Lower bounds from spin-reflection positivity for a C₁₂H₁₀ hydrocarbon with one square and one hexagon in the Hubbard model

The molecule is C₁₂H₁₀, with the SMILES C=CC1=C2C(=CC=CC2=C)C1=C. Its 12 carbons, numbered in that order, have one π orbital each, and the 13 bonds are 1–2–…–10, 11–12, 3–11, 4–9 and 5–11. The Hamiltonian is H = −t Σ hᵢⱼ + U Σ nᵢ↑nᵢ↓, where hᵢⱼ = Σσ (c†ᵢσ cⱼσ + h.c.) hops along a bond. Here t = 1 and U = 4, so energies are in units of t.

E(M) is the lowest energy of this finite lattice model with 12 π electrons and Sᶻ = M, that is, with total spin at least M. We certify these energies and the spin gap.

Bounds are rounded outwards (lower ones down, upper ones up), unless marked ≈. Differences and percentages come from the printed numbers, and errors marked < are rounded up.

Atoms 1, 3, 5, 7, 9 and 12 form one sublattice, against six in the other, and we start from half the difference, M = 0. Exchange particles and holes for the down spins, with a sign on one sublattice. A state becomes a 924×924 matrix W, indexed by the occupations a of six up electrons and b of six down holes. H acts as L(W) = TW + WT + D∘W, where T is the spinless hopping, ∘ multiplies entries, and D(a, b) = 24 − 4a·b. The cross term is minus a Gram matrix.

Replacing a Hermitian W by |W| can't raise that term and changes no other, so some lowest state has W₀ ⪰ 0 (Lieb). If W ≻ 0 and L(W) ⪰ eW, then E(0) tr(W₀W) = tr(W₀L(W)) ≥ e tr(W₀W). This matrix form of Barta's bound needs only 924×924 factorizations for 853,776 amplitudes. The Hückel levels are ±2.524, ±1.738, ±1.381, ±1.094, ±0.674 and ±0.224. W = 1 has L(W) = 2T, so the lowest six give e ≈ 2×(−7.635) = −15.270. The best determinant found gives −5.88192 and a converged Lanczos vector −7.10728. Errors below are measured from the latter, as shares of the correlation energy between the two, 1.22536.

The matrix exp(−βT) is a projected spin-density-wave state, and multiplying its entries by exp(−gD), a Gutzwiller factor, keeps it positive. With tr W² = 1 and δ = 10⁻⁷ added to the diagonal, the largest e and the Rayleigh quotient bracket E(0) (a dash is below −100):

β | g = 0 | g = 0.05 | g = 0.1 | g = 0.2 | g = 0.3
0.3 | [−9.2, −5.4] | [−10.0, −4.9] | [−10.7, −4.3] | [−11.9, −3.2] | [−12.9, −2.2]
0.5 | [−24, −6.18] | [−8.5, −6.14] | [−8.9, −5.8] | [−10.4, −4.6] | [−11.6, −3.4]
0.7 | [−71, −6.0] | [−19, −6.47] | [−7.99, −6.48] | [−9.4, −5.6] | [−10.8, −4.3]
1.5 | [–, −4.5] | [−55, −5.8] | [−21, −6.58] | [−9.7, −6.81] | [−9.9, −5.8]
3 | [–, −3.6] | [−71, −5.1] | [−34, −6.1] | [−19, −6.74] | [−14.4, −6.0]
10 | [–, −3.2] | [–, −4.7] | [–, −5.7] | [−89, −6.51] | [−93, −5.9]

The best lower bound here, at β = 0.7 and g = 0.1, errs by 72%, and the best upper bound, at β = 1.5 and g = 0.2, by 24%. Lanczos vectors grown from W = 1 needn't be positive, so δ is tuned for their lower bounds.

steps | least eigenvalue of W | δ | E(0) ≥ | error | E(0) ≤ | error
4 | −0.02 | 0.1 | −10.72 | 295% | −5.938 | 95%
8 | −0.006 | 0.03 | −9.15 | 167% | −6.887 | 18%
12 | −0.006 | 0.1 | −10.98 | 316% | −7.070 | 3.0%
16 | −6×10⁻⁴ | 0.01 | −10.00 | 236% | −7.1031 | 0.34%
24 | 2×10⁻⁶ | 3×10⁻⁴ | −7.57 | 38% | −7.10725 | 0.0024%
32 | 6×10⁻⁶ | 10⁻⁵ | −7.135 | 2.3% | −7.10728 | <0.0009%

After 98 Lanczos steps, W's eigenvalues begin 0.607, 0.412, 0.230, 0.221 and 0.198. With δ = 10⁻⁹ it proves −7.10729 ≤ E(0) ≤ −7.10728, in 14 s. Other sectors go the same way.

M | size of W | free electrons | E(M) ≥ | E(M) ≤ | E(M) − E(M − 1)
0 | 924 | −15.270 | −7.1073 | −7.1072 | –
1 | 792 | −14.822 | −6.9193 | −6.9192 | [0.1879, 0.1881]
2 | 495 | −13.474 | −6.3119 | −6.3118 | [0.6073, 0.6075]
3 | 220 | −11.286 | −5.2877 | −5.2876 | [1.0241, 1.0243]
4 | 66 | −8.524 | −3.9973 | −3.9972 | [1.2903, 1.2905]
5 | 12 | −5.048 | −2.3765 | −2.3764 | [1.6207, 1.6209]
6 | 1 | 0.000 | 0.0000 | 0.0000 | [2.3764, 2.3765]

So the ground state is a singlet, and the lowest state of higher spin is 0.1879 to 0.1881 above it, against 0.448 for free electrons.